Choosing moments to bound the energy of benzofuran in the Pariser–Parr–Pople model

The molecule is C₈H₆O, with the SMILES c1ccc2occc2c1. Its nine heavy atoms, numbered in that order, have one π orbital each, and the 10 bonds are 1–2–…–9, 1–9 and 4–8. The Hamiltonian is H = −t Σ hᵢⱼ + Σ εᵢnᵢ + U Σ nᵢ↑nᵢ↓ + Σ Vᵢⱼ(nᵢ − zᵢ)(nⱼ − zⱼ), where hᵢⱼ = Σσ (c†ᵢσ cⱼσ + h.c.) hops along a bond. Here t = 2.4 eV and U = 11.26 eV. The site energy εᵢ is −12 eV on oxygen 5, and 0 elsewhere. The core charge zᵢ is 2 on atom 5, and 1 elsewhere. The geometry is idealized as flat, with bonds of 1.4 Å and regular rings. The last sum has each pair of atoms once. At r Å apart, Vᵢⱼ is Ohno's form U/√(1 + (Ur/14.4)²) rounded to 0.01 eV, which at the shortest distances gives 7.59 eV at 1.40 Å, 5.54 eV at 2.265 Å and 5.25 eV at 2.425 Å.

E₀ is the lowest energy of this finite lattice model with 10 π electrons. Which of 11 families of constraints raise a lower bound on it most?

Bounds are rounded outwards (lower ones down, upper ones up). Unless stated otherwise, gaps and percentages come from the printed numbers.

The Hückel levels are −12.948, −4.946, −3.328, −2.268, −1.542, 1.876, 2.546, 3.459 and 5.151 eV, so 10 free electrons close a shell below a gap of 3.418 eV, at a total of −50.06 eV. With the interaction, the best determinant found gives E₀ ≤ −32.037 eV, and a Lanczos vector of spin 0 over 15,876 determinants gives E₀ ≤ −33.136 eV. Their difference, 1.099 eV, serves as the correlation energy.

A ground state makes the matrix ⟨A†B⟩ positive semidefinite for A, B in any list of operators, and has ⟨A†(Σnᵢ − 10)⟩ = 0, so the least ⟨H⟩ under these conditions is a lower bound. The first list has 1, cᵢσ, nᵢ, nᵢ↑nᵢ↓, cᵢ↑cᵢ↓, the spins Sᵢ and their adjoints. Averaging over spin rotations leaves 270 unknown moments, and the bound is −40.078 eV. No state has the optimal moments found. They make atom 1 empty, single and double with probabilities p₀ = 0.000, p₁ = 0.991 and p₂ = 0.009, for which Cauchy–Schwarz limits √(⟨h₁₂⟩² + ⟨h₁₉⟩²) to √(8p₁)(√p₀ + √p₂) = 0.27, yet they have √(1.242² + 1.425²) = 1.89.

At atom 4 the equations of motion are
  [c₄↑, H] = −2.4c₃↑ − 2.4c₅↑ − 2.4c₈↑ + 11.26n₄↓c₄↑ + φc₄↑,
  [n₄↓c₄↑, H] = 11.26n₄↓c₄↑ + φn₄↓c₄↑ − 2.4(n₄↓c₃↑ − S⁻₄c₃↓ + c†₃↓c₄↑c₄↓) − 2.4(n₄↓c₅↑ − S⁻₄c₅↓ + c†₅↓c₄↑c₄↓) − 2.4(n₄↓c₈↑ − S⁻₄c₈↓ + c†₈↓c₄↑c₄↓),
where φ = 7.59(n₃ − 1) + 7.59(n₅ − 2) + 7.59(n₈ − 1) + 5.54(n₆ − 1) + … is the potential of the other atoms.
They suggest some of these 11 candidates, each taken together with adjoints, spin-rotated images and i ↔ j:
- Hubbard operators: nᵢ↓cᵢ↑ on the 9 atoms
- bond hops: c†ᵢσ cⱼσ′ on the 10 bonds
- bond pairs: cᵢσ cⱼσ′ on the 10 bonds
- spin-dressed electrons: Sᶻᵢcⱼ↑ + S⁻ᵢcⱼ↓ on the 10 bonds
- charge-dressed electrons: nᵢcⱼ↑ on the 10 bonds
- electron triples: cᵢ↑cᵢ↓cⱼ↑ on the 10 bonds
- assisted hops: Σσ (nᵢ,−σ − ½)c†ᵢσ cⱼσ on the 10 bonds
- distant pair dressings: c†ₖ↓cᵢ↑cᵢ↓ on the 13 pairs i, k two bonds apart
- distant hops: c†ᵢσ cₖσ′ on the 13 pairs i, k two bonds apart
- two-site density matrices: ρ ⪰ 0 on the 10 bonds
- three-site density matrices: ρ ⪰ 0 on the 13 connected triples

Each round tries every candidate left. The table gives the share of the remaining gap that it closes, and the best is kept. A row ends when its family is kept. We stop after four rounds. Figures for sets whose bounds aren't printed use unrounded values.

candidate | round 1 | round 2 | round 3 | round 4
Hubbard operators | 47% | 14% | 0.1% | 1%
bond hops | 81%
bond pairs | 25% | 5% | 7% | 5%
spin-dressed electrons | 0% | 16% | 1% | 0.2%
charge-dressed electrons | 35% | 13% | <0.1% | 0%
electron triples | 0.3% | 1% | 1% | 1%
assisted hops | 24% | 12% | 20%
distant pair dressings | 4% | <0.1% | 0.1% | 0%
distant hops | 7% | 63%
two-site density matrices | 19% | 0.4% | 2% | 4%
three-site density matrices | 57% | 20% | 12% | 23%

round | added | moments | largest block | seconds for the kept set | E₀ ≥ | gap/correlation energy
1 | bond hops | 667 | 38 | 0.8 | −34.489 | 123%
2 | distant hops | 1475 | 64 | 3.5 | −33.639 | 46%
3 | assisted hops | 2862 | 104 | 17 | −33.538 | 37%
4 | three-site density matrices | 3304 | 104 | 28 | −33.447 | 28%

The spin-dressed electrons work together with the bond hops: they raise the bound by under 0.001 eV in round 1, but by 0.223 eV in round 2. Once the bond hops are in, the gain from three-site density matrices falls from 3.942 eV to 0.274 eV. Leaving one family out of the final set multiplies its gap by 7.6 (bond hops), 2.8 (distant hops), 1.42 (assisted hops) and 1.29 (three-site density matrices).

Here are some uncertified moments of the optima found, beside the trial state's. Some spin correlations are left out.

moment | round 1 | round 2 | round 4 | trial state
⟨n₁⟩ | 1.017 | 1.020 | 1.021 | 1.022
⟨n₂⟩ | 1.014 | 1.006 | 1.005 | 1.002
⟨n₃⟩ | 1.049 | 1.042 | 1.041 | 1.040
⟨n₄⟩ | 1.060 | 1.060 | 1.058 | 1.058
⟨n₅⟩ | 1.661 | 1.688 | 1.695 | 1.701
⟨n₆⟩ | 1.093 | 1.081 | 1.081 | 1.077
⟨n₇⟩ | 1.062 | 1.071 | 1.067 | 1.071
⟨n₁↑n₁↓⟩ | 0.187 | 0.182 | 0.199 | 0.213
⟨n₂↑n₂↓⟩ | 0.183 | 0.172 | 0.187 | 0.202
⟨n₃↑n₃↓⟩ | 0.192 | 0.193 | 0.201 | 0.219
⟨n₄↑n₄↓⟩ | 0.213 | 0.224 | 0.231 | 0.246
⟨n₅↑n₅↓⟩ | 0.676 | 0.698 | 0.708 | 0.716
⟨n₆↑n₆↓⟩ | 0.218 | 0.220 | 0.228 | 0.234
⟨n₇↑n₇↓⟩ | 0.205 | 0.207 | 0.220 | 0.232
⟨h₁₂⟩ | 1.214 | 1.169 | 1.186 | 1.174
⟨h₁₉⟩ | 1.342 | 1.353 | 1.363 | 1.393
⟨h₂₃⟩ | 1.322 | 1.339 | 1.343 | 1.385
⟨h₃₄⟩ | 1.167 | 1.118 | 1.123 | 1.105
⟨h₄₅⟩ | 0.884 | 0.816 | 0.810 | 0.804
⟨h₄₈⟩ | 1.123 | 1.103 | 1.114 | 1.141
⟨h₅₆⟩ | 0.918 | 0.863 | 0.857 | 0.853
⟨S₁·S₂⟩ | – | – | −0.214 | −0.188
⟨S₁·S₉⟩ | – | – | −0.276 | −0.264
⟨S₂·S₃⟩ | – | – | −0.273 | −0.261
⟨S₃·S₄⟩ | – | – | −0.198 | −0.164
⟨S₄·S₅⟩ | – | – | −0.071 | −0.068
⟨S₄·S₈⟩ | – | – | −0.169 | −0.167

With the multipliers checked in interval arithmetic, the families kept give −33.447 ≤ E₀ ≤ −33.136 eV.